Certifying the spin gap of an acyclic C₁₄H₁₆ non-Kekulé diradical in the Hubbard model

The molecule is C₁₄H₁₆, with the SMILES [CH2]C(C=C)=CC(=C)C([CH2])=CC(=C)C=C. Its 14 carbons, numbered in that order, have one π orbital each, and the 13 bonds are 1–2–3–4, 5–6–7, 8–9, 10–11–12, 13–14, 2–5, 6–8, 8–10 and 11–13. The Hamiltonian is H = −t Σ hᵢⱼ + U Σ nᵢ↑nᵢ↓, where hᵢⱼ = Σσ (c†ᵢσ cⱼσ + h.c.) hops along a bond. Here t = 1 and U = 2, so energies are in units of t.

For 14 π electrons in this finite lattice model, E(M) is the lowest energy with Sᶻ = M, that is, with total spin at least M. Is the ground state a singlet, and by what margin?

Bounds are rounded outwards (lower ones down, upper ones up). Gaps and ratios come from the rounded numbers.

The Hückel levels are ±2.199, ±1.912, ±1.618, ±1, ±0.714, ±0.618 and 0 (twice), so 14 free electrons leave an open shell, with two in the two orbitals at 0. That level is spanned by |1⟩ − |5⟩ + |7⟩ and |9⟩ − |10⟩ + |12⟩, which share no atom. Atoms 1, 3, 5, 7, 8, 11 and 14 form one sublattice, against seven in the other, so Lieb's theorem gives S = 0, but not the size of the gap.

Free electrons have −16.12 at M = 0 and −16.12 at M = 1. With the interaction, matrix-product states of bond dimension 200 give E(0) ≤ −10.6896 and E(1) ≤ −10.6618.

The trial states suggest Δ = E(1) − E(0) ≈ 0.0278, but a positive lower bound on Δ needs a lower bound on E(1) above −10.6896. We minimize ⟨H⟩ over moments for which ⟨A†B⟩ is a positive semidefinite matrix, and verify the dual solution in interval arithmetic. The sector enters as ⟨A†Z⟩ = 0 for Z = Σnᵢ − 14 and, for M = 1, the total Sᶻ − 1. Moments are averaged over particle–hole conjugation and the twofold symmetry of H. Rung 0 draws A and B from 1, cᵢσ, nᵢ, nᵢ↑nᵢ↓, cᵢ↑cᵢ↓ and the spins Sᵢ, and each later rung adds a family, all together with adjoints, spin-rotated images and i ↔ j.

rung | added | moments | seconds | E(0) ≥ | E(1) ≥ | Δ ≥ | Δ ≤
0 | – | 231 and 399 | 0.4 | −16.1211 | −16.1211 | −5.4315 | 5.4593
1 | nᵢ↓cᵢ↑ on the 14 atoms | 301 and 539 | 0.5 | −11.4184 | −11.2013 | −0.5117 | 0.7566
2 | Sᶻᵢcⱼ↑ + S⁻ᵢcⱼ↓ on the 13 bonds | 533 and 1021 | 2.0 | −10.9898 | −10.8721 | −0.1825 | 0.3280
3 | Sᶻᵢcₖ↑ + S⁻ᵢcₖ↓ on the 16 pairs i, k two bonds apart | 1024 and 2024 | 11 | −10.8491 | −10.7774 | −0.0878 | 0.1873
4 | c†ⱼ↓cᵢ↑cᵢ↓ on the 13 bonds | 1532 and 3074 | 29 | −10.8428 | −10.7715 | −0.0819 | 0.1810
5 | c†ᵢσ cⱼσ′ and cᵢσ cⱼσ′ on the 13 bonds | 1798 and 3682 | 44 | −10.8324 | −10.7592 | −0.0696 | 0.1706

No rung proves Δ > 0: the last leaves 0.0974 between the bounds on E(1), which is 3.5 times the expected gap. The differences of each rung's two lower bounds, 0.2171, 0.1177, 0.0717, 0.0713 and 0.0732 from rung 1 on, are only estimates. At rung 3, a rotation-invariant mixture with only ⟨S²⟩ ≥ 2 has 1024 moments and gives E(1) ≥ −10.8488, a loss of 0.0714.

Some uncertified moments at rung 5, beside the symmetry-averaged trial states', are:

moment | M = 0, optimum | M = 0, trial | M = 1, optimum | M = 1, trial
⟨Sᶻ₁⟩ | 0.000 | 0.000 | 0.207 | 0.213
⟨Sᶻ₂⟩ | 0.000 | 0.000 | −0.040 | −0.052
⟨Sᶻ₃⟩ | 0.000 | 0.000 | 0.016 | 0.020
⟨Sᶻ₄⟩ | 0.000 | 0.000 | −0.019 | −0.033
⟨Sᶻ₅⟩ | 0.000 | 0.000 | 0.178 | 0.201
⟨Sᶻ₆⟩ | 0.000 | 0.000 | −0.034 | −0.044
⟨Sᶻ₇⟩ | 0.000 | 0.000 | 0.192 | 0.195
⟨h₁₂⟩ | 1.289 | 1.335 | 1.286 | 1.321
⟨h₂₃⟩ | 0.779 | 0.753 | 0.780 | 0.754
⟨h₂₅⟩ | 1.052 | 1.011 | 1.042 | 1.024
⟨h₃₄⟩ | 1.646 | 1.660 | 1.640 | 1.659
⟨h₅₆⟩ | 1.062 | 1.040 | 1.047 | 1.032
⟨h₆₇⟩ | 1.297 | 1.317 | 1.308 | 1.350
⟨h₆₈⟩ | 0.738 | 0.723 | 0.721 | 0.678

For other values of U the first rungs give these lower bounds on Δ.

U | E(0) ≤ | E(1) ≤ | difference | rung 1 | rung 2 | rung 3
1 | −13.103 | −13.092 | 0.011 | −0.179 | −0.068 | −0.032
4 | −7.370 | −7.327 | 0.043 | −0.987 | −0.378 | −0.160
8 | −4.237 | −4.204 | 0.033 | −1.069 | −0.422 | −0.133
16 | −2.210 | −2.191 | 0.019 | −0.729 | −0.273 | −0.059